Closed-walk bounds for the Γ-matrix Kitaev model on a bond-depleted kagome lattice, K = (1, 1, 1, 1)

Spins 3/2, each with five anticommuting Hermitian matrices Γ that square to 1, sit on an infinite kagome lattice with 2/9 of its bonds removed. Its 2D cell has nine sites (A1, A2, B, C1 to C4, D1, D2), and D2(−1,0) is D2 shifted by (−1,0) cells. Each cell's 14 bonds form four symmetry classes:
class 1, K₁ = 1: A1–D1, A1–D2, A2–D1, A2–D2(−1,0) (making chains)
class 2, K₂ = 1: B–C1, B–C2, B–C3, B–C4 (making four-arm stars)
class 3, K₃ = 1: A1–C1, A1–C4(1,−1), A2–C2(0,−1), A2–C3 (making three-site paths)
class 4, K₄ = 1: C1–C2, C3–C4 (making dimers)
A site uses a different Γ for each of its bonds in H = Σ K ΓᵢΓⱼ. Bound the ground-state energy per site, e, without assuming a flux sector.

Bounds are rounded outwards (lower ones down, upper ones up). Gaps come from the printed bounds.

Kitaev's mapping turns H into free Majorana fermions with conserved bond signs uᵢⱼ = −uⱼᵢ = ±1. For the best signs, e = −⟨|ε|⟩/2, averaged over the eigenvalues ε of Mᵢⱼ = iKuᵢⱼ. Row sums show |ε| ≤ 4. The moments μₙ = ⟨εⁿ⟩ count closed walks, and odd loops cancel against their reverses. Let w₁, w₂, w₃, w₄ be the mean product of iu around these loops, from −1 (π flux) to 1:
w₁: A1–C1–B–C3–A2–D1, two hexagons a cell
w₂: A1–C1–C2–B–C4–C3–A2–D1, two octagons a cell
w₃: A1–C1–C2–A2(0,1)–D1(0,1)–A1(0,1)–C4(1,0)–C3(1,0)–A2(1,0)–D2, one decagon a cell
w₄: A1–D2–A2(1,0)–C2(1,−1)–C1(1,−1)–A1(1,−1)–D1(1,−1)–A2(1,−1)–C3(1,−1)–C4(1,−1), one decagon a cell
With ΣK² = 4 at A1, 4 at B, 3 at C1 and 2 at D1,
  μ₂ = 28/9
  μ₄ = 52/3
  μ₆ = 1000/9 + (8/3)w₁
  μ₈ = 6860/9 + (448/9)w₁ + (32/9)w₂
  μ₁₀ = 16336/3 + (5680/9)w₁ + (640/9)w₂ + (20/9)w₃ + (20/9)w₄

Cauchy–Schwarz gives e ≥ −√μ₂/2 ≥ −0.8820. An even polynomial that touches t = |ε| from above at 1 and 5/2 uses more:
  1475 + 2211t² − 272t⁴ + 16t⁶ − 3430t = (t − 1)²(2t − 5)²(59 + 28t + 4t²) ≥ 0.
Averaging gives 3430⟨|ε|⟩ ≤ 48751/9 + (128/3)w₁, which is at most 49135/9, at w₁ = 1. So e ≥ −9827/12348 > −0.7959.

For a trial sector, take u = 1 along each bond as listed, but −1 on B–C4, A1(0,1)–D2(0,1) and C1(0,1)–C2(0,1), repeated by (1,0) and (1,−2). Then w₁ = 1, w₂ = −1, w₃ = 1 and w₄ = −1, and this sector has μ₄ = 52/3 and μ₆ = 1024/9. Hölder's inequality gives e ≤ −√(μ₂³/μ₄)/2 ≤ −0.6590, and polynomials under |ε| of degree 8, 12, 16, 20 and 60 give −0.7208, −0.7356, −0.7431, −0.7480 and −0.7526. An uncertified band sum is −0.7527.

Any even polynomial above |ε| on [0, 4] bounds e from below once every loop is given its worst flux. A linear program picks one of each degree, and Sturm's theorem checks it. The last two columns describe the uncertified optimum, and like the gap they use the loop relations.
degree | loop types | e ≥ | with loop relations | relative gap to −0.7526 | touches at t | w₁, w₂, w₃, w₄
2 | 0 | −0.8820 | −0.8820 | 17% | 1.8 | –
4 | 0 | −0.8465 | −0.8465 | 12% | 1.6, 4.0 | –
6 | 1 | −0.7949 | −0.7949 | 5.6% | 1.0, 2.6 | 1
8 | 2 | −0.7900 | −0.7900 | 5.0% | 0.9, 2.5, 4.0 | 1, −1
10 | 4 | −0.7760 | −0.7753 | 3.0% | 0.7, 1.9, 2.8 | 1, −1, 1, −1
12 | 8 | −0.7745 | −0.7734 | 2.8% | 0.6, 1.9, 2.8, 4.0 | 1, −1, 1, −1
14 | 19 | −0.7703 | −0.7676 | 2.0% | 0.5, 1.6, 2.4, 2.9 | 1, −1, 1, −1
16 | 47 | −0.7699 | −0.7668 | 1.9% | 0.5, 1.6, 2.4, 2.9, 4.0 | 1, −1, 1, −1
18 | 116 | −0.7687 | −0.7644 | 1.6% | 0.4, 1.4, 2.0, 2.6, 2.9 | 1, −1, 1, −1
20 | 290 | −0.7686 | −0.7640 | 1.5% | 0.4, 1.3, 2.0, 2.6, 2.9, 4.0 | 1, −1, 1, −1
Loops of types 1 and 2 merge into one of type 4, whose sign is their product. That relation requires w₁ − w₂ + w₄ ≤ 1. Without the relations, the optimum at degree 10 has w₁ = 1, w₂ = −1 and w₄ = 1, which makes the left side 3.

The best lower bound is the table's entry for degree 20 with loop relations, from a separate polynomial that isn't printed. So −0.7640 ≤ e ≤ −0.7526. The 0.0114 between the bounds is too wide for this energy argument to fix the sign of w₁, w₂ or w₃. Only w₁, w₂ and w₃ were tested in this way.